A two-dimensional donor with Rashba coupling, in a Zeeman field

In effective atomic units, H = ½p² + 0.25(σ_xp_y − σ_yp_x) − 0.1σ_z − 1/r, with Pauli matrices σ. Enclose E, the lowest level with J_z = L_z + σ_z/2 = −3/2, in the 2D continuum.

Bounds, including intermediate ones, are rounded outwards (lower ones down, upper ones up). Gaps and percentages come from the printed numbers.

Without the attraction, H₀ has the lowest band ½p² − √((0.25p_y)² + (0.25p_x)² + 0.1²). At its minimum the spin lies along the field, and the energy is E₀ = −0.1.

Absorbing the coupling into a matrix gauge field costs at most (0.0625 + 0.0625)/2, so the diamagnetic inequality gives E ≥ −2 − 0.0625 − 0.1 = −2.1625. Giving 0.37p² to the attraction puts its lowest level in this sector, n = 3/2, at −(2/9)/0.74. Then the band of H₀ − 0.37p² starts at −0.25²/0.52 − 0.26·0.1²/0.125 ≥ −0.1410. Together, E ≥ −0.4414. From above, the trial function r e^(−λr) with n, m, spin = 3/2, −1, ↓ has ⟨H⟩ = 0.5λ² − (2/3)λ + 0.1, and λ = 0.67 gives E ≤ −0.1222.

To prove E ≥ ε, show that H − ε has no negative eigenvalue. For a share t of the kinetic energy, write H − ε = [t(p² + λ²)/2 − 1/r] + W. The bracket is diagonal in the Sturmians, which are Coulomb functions with the common exponent λ and ⟨1/r⟩ = 1. Its entries are tλn − 1, with n = radial nodes + |m| + ½, so only the first few are negative. If W ≥ 0, then W ≥ WP(PWP)⁻¹PW for any projector P (Aronszajn), and with P on a few Sturmians that leaves a finite matrix. For one function φ, with w = ⟨s, Wφ⟩ on each Sturmian s, the determinant changes sign, so that one negative eigenvalue is lifted, if ⟨φ, Wφ⟩ + Σw²/(tλn − 1) < 0. Sturmians left out of a table have w = 0.

Take t = 0.705, λ = 0.7 and ε = −0.303. Then the band of H₀ − 0.3525p² starts at −0.25²/0.59 − 0.295·0.1²/0.125 ≥ −0.12954. That is at least ε + tλ²/2 = −0.130275, so W ≥ 0. For the single Sturmian φ with n, m, spin = 3/2, −1, ↓,
  Wφ = [0.30975/r + 0.058 + 0.25(σ_xp_y − σ_yp_x) − 0.1σ_z]φ.
The table has each operator's element between s and φ at λ = 1. By scaling, w is their sum with the weights 0.058/0.7 ≈ 0.082857, 0.25 and −0.1/0.7 ≈ −0.14286, plus 0.30975 for s = φ.
s (n, m, spin) | overlap | σ_xp_y − σ_yp_x | σ_z | w | tλn − 1 | w²/(tλn − 1)
3/2, −1, ↓ | 3/2 | 0 | −3/2 | 0.6483 | −0.25975 | −1.618
5/2, −1, ↓ | −√3/2 | 0 | √3/2 | −0.1955 | 0.23375 | 0.1635
5/2, −2, ↑ | 0 | −√3 | 0 | −0.4330 | 0.23375 | 0.8021
The last column and ⟨φ, Wφ⟩ = 0.6483 add up to −0.0041 < 0. That lifts the bracket's only negative entry, so E ≥ −0.303.

A mixture φ = Σ c·s does better, at t = 0.57, λ = 0.8 and ε = −0.293. Then the band of H₀ − 0.285p² starts at −0.25²/0.86 − 0.43·0.1²/0.125 ≥ −0.10708. That covers ε + tλ²/2 = −0.1106. With ⟨X⟩ for ⟨s, Xφ⟩ at λ = 0.8,
  w = ⟨s, Wφ⟩ = 0.344·n·c − 0.027⟨1⟩ + 0.25⟨σ_xp_y − σ_yp_x⟩ − 0.1⟨σ_z⟩.
s (n, m, spin) | c | ⟨1⟩ | ⟨σ_xp_y − σ_yp_x⟩ | ⟨σ_z⟩ | w | tλn − 1 | w²/(tλn − 1)
3/2, −1, ↓ | 15 | 28.125 | −20.785 | −28.125 | 4.597 | −0.316 | −66.87
5/2, −1, ↓ | 0 | −14.4702 | 4.47214 | 14.4702 | 0.06171 | 0.14 | 0.027
5/2, −2, ↑ | 12 | 40.295 | −26.688 | 40.295 | −1.469 | 0.14 | 15.41
7/2, −1, ↓ | −1 | −4.375 | 8.485 | 4.375 | 0.5979 | 0.596 | 0.5998
7/2, −2, ↑ | −2 | −25.521 | 0 | −25.521 | 0.8332 | 0.596 | 1.165
9/2, −1, ↓ | 0 | 2.4206 | −2.4495 | −2.4206 | −0.4357 | 1.052 | 0.18
9/2, −2, ↑ | 0 | 4.330 | 2.739 | 4.330 | 0.1348 | 1.052 | 0.017
Here Σ cw = 49.06 and the last column sums to −49.47. Their total is negative, so E ≥ −0.293.

Now P takes all Sturmians with n ≤ N. The upper bound is Rayleigh–Ritz's in the same shells, with its own λ, and both are checked in interval arithmetic.
N | functions | λ | t | lower | upper | gap/binding | seconds, given λ
3/2 | 1 | 0.7 | 0.705 | −0.303 | −0.12 | 0.95 | 0.01
5/2 | 3 | 0.65 | 0.73 | −0.29306 | −0.2908 | 0.012 | 0.008
7/2 | 5 | 0.75 | 0.63 | −0.292158 | −0.292055 | 5.4e-4 | 0.008
11/2 | 9 | 0.75 | 0.63 | −0.29213434 | −0.29213416 | 9.4e-7 | 0.009
The binding energy obeys 0.19213416 ≤ E₀ − E ≤ 0.19213434, and relative gaps use its lower end. The earlier lower bounds fall short of the best upper one by 973% (diamagnetic inequality), 78% (shared kinetic energy), 5.7% (one-function projection) and 0.45% (mixture).

Perturbation theory from −2/9 adds 0.1 at first order, and −0.125 (|m| = 2) at second order. Its total, −0.2472, is above the best upper bound by 23% of the binding energy.

The best Ritz function's moments (uncertified), with the first trial's in brackets, are ⟨1/r⟩ ≈ 0.400 (0.447), ⟨r⟩ ≈ 3.34 (2.99), ⟨σ_xp_y − σ_yp_x⟩ ≈ −0.683 (0) and ⟨σ_z⟩ ≈ 0.0655 (−1.00). The weights of abs(m) = 1 and 2 are 0.4672 and 0.5328.

Other levels, bounded the same way:
sector | level | lower | upper | level − E ≥ | ≤
J_z = 1/2 | 1 | −2.15772 | −2.15771 | −1.86559 | −1.86557
J_z = −1/2 | 1 | −1.96661 | −1.96660 | −1.67448 | −1.67446
J_z = 3/2 | 1 | −0.38197 | −0.38196 | −0.08984 | −0.08982

Varying a factor on the coupling:
factor | E₀ | binding at least | at most
0.3 | −0.1 | 0.09446 | 0.09447
0.7 | −0.1 | 0.14417 | 0.14418
1 | −0.1 | 0.19213 | 0.19214
1.4 | −0.1021 | 0.26349 | 0.26351